Boundary terms in a cluster bound for the Hubbard model on a chain with hexagons and six sites per cell at n = 1

Spin-½ electrons move on an infinite one-dimensional lattice with sites A, B, C, D, E and F in each cell. Each cell's bonds, with the far end's cell offset in brackets, are of four types:
  α: A–B, C–F
  β: A–E, D–F, D–A(1), E–F(1)
  γ: B–C
  δ: D–E
Coordination numbers are 3 for A, D, E and F, and 2 for B and C.

  H = −Σ_bonds t T_ij + Σ_sites (U/2) q_i²,

with T_ij = Σ_σ (c†_iσ c_jσ + h.c.) and q_i = n_i − 1. Here t = 1 and U = 1. There is n = 1 electron per site, and e is the ground-state energy per site.

Take the cluster D0 E0 A1 B1 C1 E1, with sites numbered 1 to 6 in that order. Sites are named by position, so B1 is site B of cell 1. Which equalities between the means of equivalent operators raise its lower bound on e most, starting from equal weights?

Bounds are rounded outwards (lower ones down, upper ones up). Gaps and percentages come from the printed numbers.

Averaging a ground state over the lattice's symmetries keeps its energy and gives equivalent terms equal means. The equivalent sites are A ~ F, B ~ C and D ~ E. So if a cluster operator h has the same total coefficient, for each type of term, as one cell of H, then 6e = ⟨h⟩, which is at least the lowest level λ of h over all sectors of particle number and Sᶻ. Particle–hole symmetry makes a chemical potential unnecessary. A cluster's means refer to the lowest state of h, or to a mixture if there are several. The cluster has the bonds α 34, β 13 36, γ 45, δ 12. Equal weights give
  h = −2(T_13 + T_34 + T_36) − (T_12 + T_45) + q_3² + 0.5(q_4² + q_5²) + (1/3)(q_1² + q_2² + q_6²),
and e ≥ −1.4748. The largest sector has 400 states. Some of the means that should agree are (uncertified)
  q_4² 0.426, q_5² 0.386;
  q_1² 0.449, q_2² 0.420, q_6² 0.433;
  T_13 0.966, T_36 1.447.

Upper bounds come from trial states. Uncorrelated sites, filled at random so as to minimize just the on-site terms, have energy 0. A Hartree–Fock state with no appreciable local spins and about equal densities on equivalent sites gives e ≤ −1.2536. Matrix-product states of bond dimension 16, 40 and 100 give e ≤ −1.2095, −1.2540 and −1.2663. A gap is the distance from a lower bound to −1.2663, relative to the energy 1.2663 gained over the uncorrelated sites.

If operators O₁ and O₂ are equivalent in the lattice, a multiple of O₁ − O₂ may be added to h, and the best one forces ⟨O₁⟩ = ⟨O₂⟩. We write S_i for the spin at i, P_ij = c†_i↑ c†_i↓ c_j↓ c_j↑ + h.c., X_ij = Σ_σ (c†_iσ c_jσ + h.c.)(n_i,−σ − ½), Y_ij = Σ_σ (c†_iσ c_jσ + h.c.)(n_i,−σ − n_j,−σ)², S_ij = ½ c†_i σ c_j + h.c. (σ being the Pauli matrices) and R_kij = c†_k↑ c†_k↓ (c_i↓ c_j↑ + c_j↓ c_i↑) + h.c. For the five types of operator whose means disagree most, among simple ones on up to three orbitals, imposing just the most violated relation gives
  T_15 − T_56, with mean 0.664: e ≥ −1.4599;
  Y_36 − Y_13, with mean 0.512: e ≥ −1.4565;
  T_36 − T_13, with mean 0.481: e ≥ −1.4555;
  Y_15 − Y_56, with mean 0.438: e ≥ −1.4624;
  q_5² T_24 − q_4² T_56, with mean 0.345: e ≥ −1.4497.
Each step below makes such trials and keeps the best, reoptimizing all coefficients. An arrow is a translation, and ~ another symmetry.
step | O₁ | O₂ | their sites | ⟨O₁⟩, ⟨O₂⟩ before | both after | lower bound | its rise as a share of the starting gap
1 | q_5² T_24 | q_4² T_56 | C1 E0 B1 ~ B1 C1 E1 | −0.096, −0.441 | −0.321 | −1.4497 | 12%
2 | R_514 | R_546 | C1 D0 B1 ~ C1 B1 E1 | 0.030, −0.452 | −0.151 | −1.4295 | 10%
3 | T_24 | T_56 | E0 B1 ~ C1 E1 | −0.258, −0.593 | −0.502 | −1.4186 | 5.2%
4 | Y_36 | Y_13 | A1 E1 ~ D0 A1 | 1.045, 0.720 | 0.867 | −1.4126 | 2.9%
5 | S_2·S_46 | S_6·S_25 | E0 B1 E1 ~ E1 E0 C1 | 0.012, −0.257 | −0.091 | −1.4080 | 2.2%
6 | q_1² T_34 | q_6² T_34 | D0 A1 B1 ~ E1 A1 B1 | 0.415, 0.292 | 0.393 | −1.4062 | 0.9%
7 | q_2² T_15 | q_1² T_24 | E0 D0 C1 ~ D0 E0 B1 | −0.136, −0.236 | −0.193 | −1.4043 | 0.9%
8 | q_6 T_35 | q_1 T_35 | E1 A1 C1 ~ D0 A1 C1 | 0.163, 0.114 | 0.112 | −1.4041 | 0.1%
9 | q_4² T_12 | q_5² T_12 | B1 D0 E0 ~ C1 D0 E0 | 0.633, 0.584 | 0.620 | −1.4036 | 0.2%
10 | T_15 | T_56 | D0 C1 ~ C1 E1 | −0.392, −0.440 | −0.417 | −1.4035 | 0.05%
11 | T_36 | T_13 | A1 E1 ~ D0 A1 | 1.246, 1.228 | 1.238 | −1.4032 | 0.1%
12 | q_1² T_45 | q_2² T_45 | D0 B1 C1 ~ E0 B1 C1 | 0.702, 0.670 | 0.696 | −1.4029 | 0.1%
13 | X_46 | X_52 | B1 E1 ~ C1 E0 | 0.034, 0.017 | 0.026 | −1.4027 | 0.1%
14 | P_25 | P_46 | E0 C1 ~ B1 E1 | −0.002, −0.012 | −0.008 | −1.4026 | 0.05%
15 | q_1² T_36 | q_6² T_13 | D0 A1 E1 ~ E1 D0 A1 | 0.546, 0.528 | 0.542 | −1.4025 | 0.05%

Steps 1, 2, 3, 4, 5, 6, 7, 8, 9, 10, 12, 13, 14 and 15 bring in operators that h did not contain. Rounded to three decimals, the final certificate adds to h
  0.052(q_5² T_24 − q_4² T_56) + 0.018(R_514 − R_546) + 0.444(T_24 − T_56) + 0.013(Y_36 − Y_13) + 0.019(S_2·S_46 − S_6·S_25) + 0.145(q_1² T_34 − q_6² T_34) + 0.066(q_2² T_15 − q_1² T_24) + 0.024(q_6 T_35 − q_1 T_35) + 0.144(q_4² T_12 − q_5² T_12) + 0.078(T_15 − T_56) + 0.219(T_36 − T_13) + 0.081(q_1² T_45 − q_2² T_45) + 0.145(X_46 − X_52) + 0.106(P_25 − P_46) + 0.056(q_1² T_36 − q_6² T_13).
With 0, 1, 2, … electrons the lowest levels are about 3.00, −1.31, −5.12, −6.94, −8.415, −8.415, −8.415, −8.415, −8.415, −6.94, −5.12, −1.31, 3.00. The proved minimum gives e ≥ −8.4151/6 ≥ −1.4026. A separate certificate, not shown, has less rounded coefficients, and its own minimum over all particle numbers gives −1.4025.

Optimizing the weights of H's terms imposes 4 relations and gives −1.4519. Whole families add to that:
family | more relations | lower bound | share of that gap closed
+ T_ij | 2 | −1.4057 | 25%
+ q_k² T_ij | 14 | −1.4082 | 24%
+ S_k·S_ij | 7 | −1.4171 | 19%
+ Y_ij | 3 | −1.4196 | 17%
+ R_kij | 7 | −1.4254 | 14%
+ q_k T_ij | 7 | −1.4275 | 13%
+ q_k² S_i·S_j | 21 | −1.4314 | 11%
+ S_i·S_j | 5 | −1.4342 | 10%
+ P_ij | 5 | −1.4402 | 6.3%
+ q_i q_j | 5 | −1.4412 | 5.8%
+ q_i² q_j² | 5 | −1.4510 | 0.5%
+ X_ij | 5 | −1.4517 | 0.1%
+ the families on up to two orbitals together | 30 | −1.4022 | 27%
+ the families on up to three orbitals together | 86 | −1.4016 | 27%
The first eight families' largest mismatches at the optimized weights are T_24 −0.366 against T_56 −0.966; q_6² T_24 −0.160 against q_2² T_56 −0.434; S_5·S_46 0.334 against S_5·S_14 0.137; Y_24 −0.190 against Y_56 −0.602; R_425 −0.131 against R_546 −0.372; q_5 T_46 0.372 against q_4 T_25 0.131; q_5² S_2·S_4 −0.005 against q_4² S_5·S_6 −0.046; S_2·S_4 −0.020 against S_5·S_6 −0.108.
The last row took 6 s from a warm start, and the 15 chosen relations reach 99% of its gain over their starting point.

The gap 0.1353 of the best bound splits among the terms of H by the difference of their uncertified means:
term | coefficient per site | mean in the bound | in the best trial state | part of the gap
T_ij on α bonds | −1/3 | 0.885 | 1.206 | −0.107
T_ij on β bonds | −2/3 | 1.235 | 0.983 | 0.168
T_ij on γ bonds | −1/6 | 1.569 | 1.394 | 0.029
T_ij on δ bonds | −1/6 | 1.461 | 1.193 | 0.045
Three smaller terms, not listed, make up −0.0001.

Result: −1.4016 ≤ e ≤ −1.2663, a gap of 11%. The lower bound comes from adding the families on up to three orbitals together, by a separate certificate that is not shown. The best mean-field energy found, −1.2536, is too high by 0.0127 to 0.1480.